Casimir inequalities for the spin-(2, 5/2, ½) Heisenberg chain of linked isosceles triangles

Each cell n ∈ ℤ has spins aₙ, bₙ and cₙ of lengths 2, 5/2 and ½ (ħ = 1), and

H = Σₙ [4 (aₙ·bₙ + bₙ·cₙ) + 8 aₙ·cₙ + cₙ·aₙ₊₁].

Bound the ground-state energy per cell, e, in exact rationals by adding angular momenta.

Bounds and percentage ranges are rounded outwards (lower ends down, upper ends up), but a fraction's decimal after ≈ is rounded to the nearest. The gap and percentages come from the printed bounds.

Averaged over n, let x = ⟨aₙ·bₙ⟩, y = ⟨bₙ·cₙ⟩, z = ⟨aₙ·cₙ⟩ and u = ⟨cₙ·aₙ₊₁⟩, so that e = 4x + 4y + 8z + u. A block here is two groups of spins, with one coupling inside each and one between them. The pairs in a group of total length A add up to [A(A + 1) − Σs(s + 1)]/2, and groups of lengths A ≥ B have a scalar product in [−B(A + 1), AB]. A block's lowest level is a linear inequality on the means, and a linear program combines these.

Single bonds give x ≥ −7, y ≥ −7/4, z ≥ −3/2 and u ≥ −3/2, so e ≥ −28 − 7 − 12 − 3/2 = −97/2 = −48.5.

Blocks of three spins:
- With a₁ + c₁ of length 3/2 or 5/2, 5 b₁·(a₁ + c₁) + 7 a₁·c₁ is at least −105/4 − 21/2 = −147/4 or −175/4 + 7 = −147/4, so 5x + 5y + 7z ≥ −147/4 (the last optimum had −217/4).
- c₁·(a₁ + a₂) ≥ −½×(4 + 1), so z + u ≥ −5/2 (was −3).
Then e = (4/5)(5x + 5y + 7z) + (7/5)z + (z + u) ≥ −147/5 − 21/10 − 5/2 = −34. An optimal point is x = −11/2, y = 1/4, z = −3/2, u = −1. Such blocks of four, five or six gain nothing in x, y, z and u alone.

All two-group blocks of up to six among seven consecutive spins (ordered a₁, b₁, c₁, a₂, …), with 18 unknowns, stay at −34.

From above, take products of blocks in which two groups at full length are coupled to their least total spin. The projection theorem gives the moments, and a bond between blocks has their product. Periods of 1, 2 and 3 cells were searched.
- Single spins, repeated every cell: point a₁ up and b₁, c₁ down. Then x = −5, y = 5/4, z = −1 and u = −1, so e ≤ −24.
- Pairs, repeated every cell: couple b₁ with a₁ to total spin ½, pointing up, so that ⟨a₁·b₁⟩ = −7, ⟨bᶻ₁⟩ = 7/6 and ⟨aᶻ₁⟩ = −2/3; point c₁ up. Then x = −7, y = 7/12, z = −1/3 and u = −1/3, so e ≤ −86/3 ≈ −28.6667.
- Up to five spins, repeated every cell: couple b₁ + c₁ (spin 3) with a₁ to total spin 1, pointing up, so that ⟨a₁·b₁⟩ = −20/3, ⟨a₁·c₁⟩ = −4/3, ⟨bᶻ₁⟩ = 5/3, ⟨cᶻ₁⟩ = 1/3 and ⟨aᶻ₁⟩ = −1. Then x = −20/3, y = 5/4, z = −4/3 and u = −1/3, so e ≤ −98/3 ≈ −32.6667.

Numerically, locally translation-invariant density matrices on 7 spins certify e ≥ −33.262 (3 s for the best cluster tried), and a matrix-product state of bond dimension 32 certifies e ≤ −33.250 (0.8 s). The gap between the rational bounds −34 and −98/3 is 1.33, about 4.0% of |e| ≈ 33.250. By the numerical bounds, the rational lower bound's own error is 55 to 57% of that gap.

The matrix-product state has x = −6.3533, y = 1.1026, z = −1.4851 and u = −0.3666 (uncertified). Its excess over −34 is the sum of each inequality's slack times its multiplier:

inequality | slack | multiplier | product
5x + 5y + 7z ≥ −147/4 | 0.1008 | 4/5 | 0.0806
z ≥ −3/2 | 0.0149 | 7/5 | 0.0209
z + u ≥ −5/2 | 0.6483 | 1 | 0.6483

These products, from the rounded means, add up to 0.7498.

With coupling J on the u bonds, e = 4x + 4y + 8z + Ju. The inequalities above give:

J | optimal x, y, z, u | e ≥
0 to 12/5 | −11/2, 1/4, −3/2, −1 | −33 − J
12/5 to 32 | −29/5, −3/20, −1, −3/2 | −159/5 − (3/2)J